Kambe's coupling scheme for a Heisenberg magnet on a trigonal bipyramid

Site i has spin sᵢ and spin vector Sᵢ (ħ = 1). Find the lowest eigenvalue E₀, and the fields h at which the magnetization jumps when −hΣᵢ Sᵢᶻ is added, for
  (a) H = S₁·S₃ + 3S₁·S₄ + 3S₁·S₅ + S₂·S₃ + 3S₂·S₄ + 3S₂·S₅ + 3S₃·S₄ + 3S₃·S₅ + 5S₄·S₅, with spin 1/2 on sites 1 and 2; 1 on sites 3, 4 and 5
  (b) H = 2S₁·S₃ + 3S₁·S₄ + 3S₁·S₅ + 2S₂·S₃ + 3S₂·S₄ + 3S₂·S₅ + 3S₃·S₄ + 3S₃·S₅ + S₄·S₅, with spin 5/2 on sites 1 and 2; 1/2 on sites 3, 4 and 5
  (c) H = 3S₁·S₃ + 3S₁·S₄ + 3S₁·S₅ + 3S₂·S₃ + 3S₂·S₄ + 3S₂·S₅ + 3S₃·S₄ + 3S₃·S₅ + 5S₄·S₅, with all spins 1
  (d) H = 4S₁·S₃ + S₁·S₄ + S₁·S₅ + 4S₂·S₃ + S₂·S₄ + S₂·S₅ + S₃·S₄ + S₃·S₅ + 4S₄·S₅, with all spins 1/2

(a) Let A = S₁ + S₂, B = A + S₃, C = S₄ + S₅, S = B + C. Then
  H = A·S₃ + 5S₄·S₅ + 3B·C = −(1/2)A² − B² + C² + (3/2)S² − 11.
These squares commute, a group of spin p has the square p(p + 1), and only the triangle rule ties their spins. For each spin of each group, keep the least sum of the terms within it, with the spins of its two parts that reach it:
  For A, spin 0 gives 0; 1 gives −1
  For B, spin 0 from (1, 1) gives −1; 1 from (1, 1) gives −1 − 2 = −3; 2 from (1, 1) gives −1 − 6 = −7
  For C, spin 0 gives 0; 1 gives 2; 2 gives 6
  For S, spin 0 from (0, 0) gives −1; 1 from (2, 1) gives −7 + 2 + 3 = −2; 2 from (2, 0) gives −7 + 9 = 2; 3 from (2, 1) gives −7 + 2 + 18 = 13; 4 from (2, 2) gives −7 + 6 + 30 = 29

So E₀ = −2 − 11 = −13, at total spin 1. Minimizing each square separately would give −18, 38% too low. The slopes of the lower convex hull of the last line are the fields: the magnetization jumps to 2 at h = 4, to 3 at h = 11 and to 4 at h = 16.

(b) With the same groups,
  H = 2A·S₃ + S₄·S₅ + 3B·C = −A² − (1/2)B² − C² + (3/2)S² − 3/2.
The least partial sums are
  For A, spin 0 gives 0; 1 gives −2; 2 gives −6; 3 gives −12; 4 gives −20; 5 gives −30
  For B, spin 1/2 from (1, 1/2) gives −2 − 3/8 = −19/8; 3/2 from (2, 1/2) gives −6 − 15/8 = −63/8; 5/2 from (3, 1/2) gives −12 − 35/8 = −131/8; 7/2 from (4, 1/2) gives −20 − 63/8 = −223/8; 9/2 from (5, 1/2) gives −30 − 99/8 = −339/8; 11/2 from (5, 1/2) gives −30 − 143/8 = −383/8
  For C, spin 0 gives 0; 1 gives −2
  For S, spin 1/2 from (3/2, 1) gives −63/8 − 2 + 9/8 = −35/4; 3/2 from (5/2, 1) gives −131/8 − 2 + 45/8 = −51/4; 5/2 from (7/2, 1) gives −223/8 − 2 + 105/8 = −67/4; 7/2 from (9/2, 1) gives −339/8 − 2 + 189/8 = −83/4; 9/2 from (11/2, 1) gives −383/8 − 2 + 297/8 = −51/4; 11/2 from (11/2, 1) gives −383/8 − 2 + 429/8 = 15/4; 13/2 from (11/2, 1) gives −383/8 − 2 + 585/8 = 93/4

So E₀ = −83/4 − 3/2 = −89/4, at total spin 7/2. Minimizing each square separately would give −201/4, 126% too low. The magnetization jumps to 9/2 at h = 8, to 11/2 at h = 33/2 and to 13/2 at h = 39/2.

(c) With the same groups,
  H = 3A·S₃ + 5S₄·S₅ + 3B·C = −(3/2)A² + C² + (3/2)S² − 13.
The least partial sums are
  For A, spin 0 gives 0; 1 gives −3; 2 gives −9
  For B, spin 0 from (1, 1) gives −3; 1 from (2, 1) gives −9; 2 from (2, 1) gives −9; 3 from (2, 1) gives −9
  For C, spin 0 gives 0; 1 gives 2; 2 gives 6
  For S, spin 0 from (1, 1) gives −9 + 2 = −7; 1 from (1, 0) gives −9 + 3 = −6; 2 from (2, 0) gives −9 + 9 = 0; 3 from (3, 0) gives −9 + 18 = 9; 4 from (3, 1) gives −9 + 2 + 30 = 23; 5 from (3, 2) gives −9 + 6 + 45 = 42

So E₀ = −7 − 13 = −20, at total spin 0. Minimizing each square separately would give −22, 10% too low. The magnetization jumps to 1 at h = 1, to 2 at h = 6, to 3 at h = 9, to 4 at h = 14 and to 5 at h = 19.

(d) With the same groups,
  H = 4A·S₃ + 4S₄·S₅ + B·C = −2A² + (3/2)B² + (3/2)C² + (1/2)S² − 9/2.
The least partial sums are
  For A, spin 0 gives 0; 1 gives −4
  For B, spin 1/2 from (1, 1/2) gives −4 + 9/8 = −23/8; 3/2 from (1, 1/2) gives −4 + 45/8 = 13/8
  For C, spin 0 gives 0; 1 gives 3
  For S, spin 1/2 from (1/2, 0) gives −23/8 + 3/8 = −5/2; 3/2 from (1/2, 1) gives −23/8 + 3 + 15/8 = 2; 5/2 from (3/2, 1) gives 13/8 + 3 + 35/8 = 9

So E₀ = −5/2 − 9/2 = −7, at total spin 1/2. Every square is at its own optimum. The magnetization jumps to 3/2 at h = 9/2 and to 5/2 at h = 7.